A rational local energy for a quadratic-plus-quartic potential in three dimensions

(a) A particle in three dimensions has H = −∇² + V with V = 2r⁴ + r²/4 (ħ²/2m = 1). E₀ is its lowest energy. Bound E₀ by Barta's inequality, with a polynomial factor in the positive function, and by a trial state.
(b) As in (a), with V = 2r⁴ + r²/2.
(c) As in (a), with V = 2r⁴ + r².

Bounds are rounded outwards (lower ones down, upper ones up). Gaps and percentages come from the rounded numbers as printed.

(a) The ground state has no node, so work among radial states. Here ∇²ψ = ψ″ + 2ψ′/r, with weight r².

If ψ > 0 and U = Hψ/ψ, the energy of any gψ is ∫ψ²(g′² + Ug²) with the same weight, so E₀ ≥ inf U.

Take ψ = φ = e^(−r²). Then
  ψ′/φ = −2r
  ∇²ψ/φ = 4r² − 6
  U = 2r⁴ − 15r²/4 + 6
  U − 21/5 = 2r⁴ − 15r²/4 + 9/5 = 2(r² − 15/16)² + 27/640 ≥ 0
so E₀ ≥ 21/5 = 4.2.

Take ψ = (1 + 3r²/5)φ with φ = e^(−7r²/5). Then
  ψ′/φ = −42r³/25 − 8r/5
  ∇²ψ/φ = 588r⁴/125 − 98r²/25 − 24/5
  U = (6r⁶/5 − 1277r⁴/500 + 417r²/100 + 24/5)/(1 + 3r²/5)
  (3r² + 5)(U − 2377/500) = 6r⁶ − 1277r⁴/100 + 1647r²/250 + 23/100 = 6r²(r² − 13/12)² + (23/100)(r² − 1)² + 19r²/3000 ≥ 0
so E₀ ≥ 2377/500 = 4.754.

Take ψ = (1 + 11r²/12 + r⁴/3)φ with φ = e^(−7r²/4). Then
  ψ′/φ = −7r⁵/6 − 15r³/8 − 5r/3
  ∇²ψ/φ = 49r⁶/12 − 77r⁴/48 − 85r²/24 − 5
  U = (2r⁸/3 − 13r⁶/6 + 23r⁴/6 + 91r²/24 + 5)/(1 + 11r²/12 + r⁴/3)
  (4r⁴ + 11r² + 12)(U − 983/200) = 8r⁸ − 26r⁶ + 1317r⁴/50 − 1713r²/200 + 51/50 = (r² − 7/5)²[8(r² − 9/40)² + 1/20] + (1/8)(r² − 47/50)² + 71/4000 ≥ 0
so E₀ ≥ 983/200 = 4.915.

Upper bound. The mean energy of any trial state is at least E₀. The state ψ = e^(−ar²/2) has ⟨rⁿ⁺²⟩/⟨rⁿ⟩ = (n + 3)/(2a), and kinetic energy 3a/2. So ⟨H⟩ = 3a/2 + 15/(2a²) + 3/(8a), which has a minimum near a = 2.19, and a = 7/3 gives E₀ ≤ 7/2 + 135/98 + 9/56 = 1975/392 < 5.039.

A more flexible state does better. Take ψ = (1 + 3r²/4)φ with φ = e^(−3r²/2), so that ψ′/φ = −9r³/4 − 3r/2. Averaging over the normalized φ², ⟨rⁿ⁺²⟩/⟨rⁿ⟩ = (n + 3)/6, so ⟨r²⟩ = 1/2, ⟨r⁴⟩ = 5/12, ⟨r⁶⟩ = 35/72 and ⟨r⁸⟩ = 35/48. Then
  norm = ⟨9r⁴/16 + 3r²/2 + 1⟩ = 15/64 + 3/4 + 1 = 127/64
  kinetic = ⟨81r⁶/16 + 27r⁴/4 + 9r²/4⟩ = 315/128 + 45/16 + 9/8 = 819/128
  potential = ⟨9r⁸/8 + 201r⁶/64 + 19r⁴/8 + r²/4⟩ = 105/128 + 2345/1536 + 95/96 + 1/8 = 5317/1536
and E₀ ≤ (819/128 + 5317/1536)/(127/64) = 15145/3048 < 4.969.

So 4.915 ≤ E₀ ≤ 4.969, a gap of 1.1% of the zero-point energy. Numerically (uncertified) E₀ ≈ 4.9644. On the same scale the lower bounds 4.200, 4.754 and 4.915 miss it by 15%, 4.2% and 1.0%, and the upper bounds 5.039 and 4.969 by 1.5% and 0.093%.

(b) Take ψ = φ = e^(−r²). Then
  ψ′/φ = −2r
  ∇²ψ/φ = 4r² − 6
  U = 2r⁴ − 7r²/2 + 6
  U − 143/32 = 2r⁴ − 7r²/2 + 49/32 = 2(r² − 7/8)² ≥ 0
so E₀ ≥ 143/32 > 4.468.

Take ψ = (1 + 7r²/12)φ with φ = e^(−17r²/12). Then
  ψ′/φ = −119r³/72 − 5r/3
  ∇²ψ/φ = 2023r⁴/432 − 85r²/24 − 5
  U = (7r⁶/6 − 1033r⁴/432 + 97r²/24 + 5)/(1 + 7r²/12)
  (7r² + 12)(U − 74/15) = 14r⁶ − 1033r⁴/36 + 419r²/30 + 4/5 = (r² − 21/20)²(14r² + 127/180) + r²/75 + 177/8000 ≥ 0
so E₀ ≥ 74/15 > 4.933.

Take ψ = (1 + 89r²/100 + 8r⁴/25)φ with φ = e^(−44r²/25). Then
  ψ′/φ = −704r⁵/625 − 1158r³/625 − 87r/50
  ∇²ψ/φ = 61952r⁶/15625 − 21296r⁴/15625 − 1962r²/625 − 261/50
  U = (16r⁸/25 − 63279r⁶/31250 + 475993r⁴/125000 + 4549r²/1250 + 261/50)/(1 + 89r²/100 + 8r⁴/25)
  (32r⁴ + 89r² + 100)(U − 509/100) = 64r⁸ − 126558r⁶/625 + 272393r⁴/1250 − 8909r²/100 + 13 = (r² − 5/4)²[64(r² − 7/20)² + 684r²/625 + 12/25] + 758r⁶/625 + 413r⁴/1250 ≥ 0
so E₀ ≥ 509/100 = 5.09.

Upper bound. The state ψ = e^(−ar²/2) has ⟨rⁿ⁺²⟩/⟨rⁿ⟩ = (n + 3)/(2a), and kinetic energy 3a/2. So ⟨H⟩ = 3a/2 + 15/(2a²) + 3/(4a), which has a minimum near a = 2.23, and a = 7/3 gives E₀ ≤ 7/2 + 135/98 + 9/28 = 1019/196 < 5.199.

A more flexible state does better. Take ψ = (1 + 9r²/10)φ with φ = e^(−63r²/40), so that ψ′/φ = −567r³/200 − 27r/20. Averaging over the normalized φ², ⟨rⁿ⁺²⟩/⟨rⁿ⟩ = 10(n + 3)/63, so ⟨r²⟩ = 10/21, ⟨r⁴⟩ = 500/1323, ⟨r⁶⟩ = 5000/11907 and ⟨r⁸⟩ = 50000/83349. Then
  norm = ⟨81r⁴/100 + 9r²/5 + 1⟩ = 15/49 + 6/7 + 1 = 106/49
  kinetic = ⟨321489r⁶/40000 + 15309r⁴/2000 + 729r²/400⟩ = 27/8 + 81/28 + 243/280 = 999/140
  potential = ⟨81r⁸/50 + 801r⁶/200 + 29r⁴/10 + r²/2⟩ = 1000/1029 + 2225/1323 + 1450/1323 + 5/21 = 12310/3087
and E₀ ≤ (999/140 + 12310/3087)/(106/49) < 5.142.

So 5.090 ≤ E₀ ≤ 5.142, a gap of 1.0% of the zero-point energy. Numerically (uncertified) E₀ ≈ 5.1381. On the same scale the lower bounds 4.468, 4.933 and 5.090 miss it by 13%, 4.0% and 0.94%, and the upper bounds 5.199 and 5.142 by 1.2% and 0.076%.

(c) Take ψ = φ = e^(−r²). Then
  ψ′/φ = −2r
  ∇²ψ/φ = 4r² − 6
  U = 2r⁴ − 3r² + 6
  U − 39/8 = 2r⁴ − 3r² + 9/8 = 2(r² − 3/4)² ≥ 0
so E₀ ≥ 39/8 = 4.875.

Take ψ = (1 + 8r²/15)φ with φ = e^(−17r²/12). Then
  ψ′/φ = −68r³/45 − 53r/30
  ∇²ψ/φ = 578r⁴/135 − 51r²/20 − 53/10
  U = (16r⁶/15 − 236r⁴/135 + 71r²/20 + 53/10)/(1 + 8r²/15)
  (8r² + 15)(U − 53/10) = 16r⁶ − 236r⁴/9 + 217r²/20 = 16r²(r² − 59/72)² + 43r²/405 ≥ 0
so E₀ ≥ 53/10 = 5.3.

Upper bound. The state ψ = e^(−ar²/2) has ⟨rⁿ⁺²⟩/⟨rⁿ⟩ = (n + 3)/(2a), and kinetic energy 3a/2. So ⟨H⟩ = 3a/2 + 15/(2a²) + 3/(2a), which has a minimum near a = 2.31, and a = 7/3 gives E₀ ≤ 7/2 + 135/98 + 9/14 = 541/98 < 5.521.

A more flexible state does better. Take ψ = (1 + 13r²/16)φ with φ = e^(−13r²/8), so that ψ′/φ = −169r³/64 − 13r/8. Averaging over the normalized φ², ⟨rⁿ⁺²⟩/⟨rⁿ⟩ = 2(n + 3)/13, so ⟨r²⟩ = 6/13, ⟨r⁴⟩ = 60/169, ⟨r⁶⟩ = 840/2197 and ⟨r⁸⟩ = 15120/28561. Then
  norm = ⟨169r⁴/256 + 13r²/8 + 1⟩ = 15/64 + 3/4 + 1 = 127/64
  kinetic = ⟨28561r⁶/4096 + 2197r⁴/256 + 169r²/64⟩ = 1365/512 + 195/64 + 39/32 = 3549/512
  potential = ⟨169r⁸/128 + 1001r⁶/256 + 29r⁴/8 + r²⟩ = 945/1352 + 8085/5408 + 435/338 + 6/13 = 21321/5408
and E₀ ≤ (3549/512 + 21321/5408)/(127/64) < 5.480.

So 5.300 ≤ E₀ ≤ 5.480, a gap of 3.3% of the zero-point energy. Numerically (uncertified) E₀ ≈ 5.4758. On the same scale the lower bounds 4.875 and 5.300 miss it by 11% and 3.2%, and the upper bounds 5.521 and 5.480 by 0.83% and 0.077%.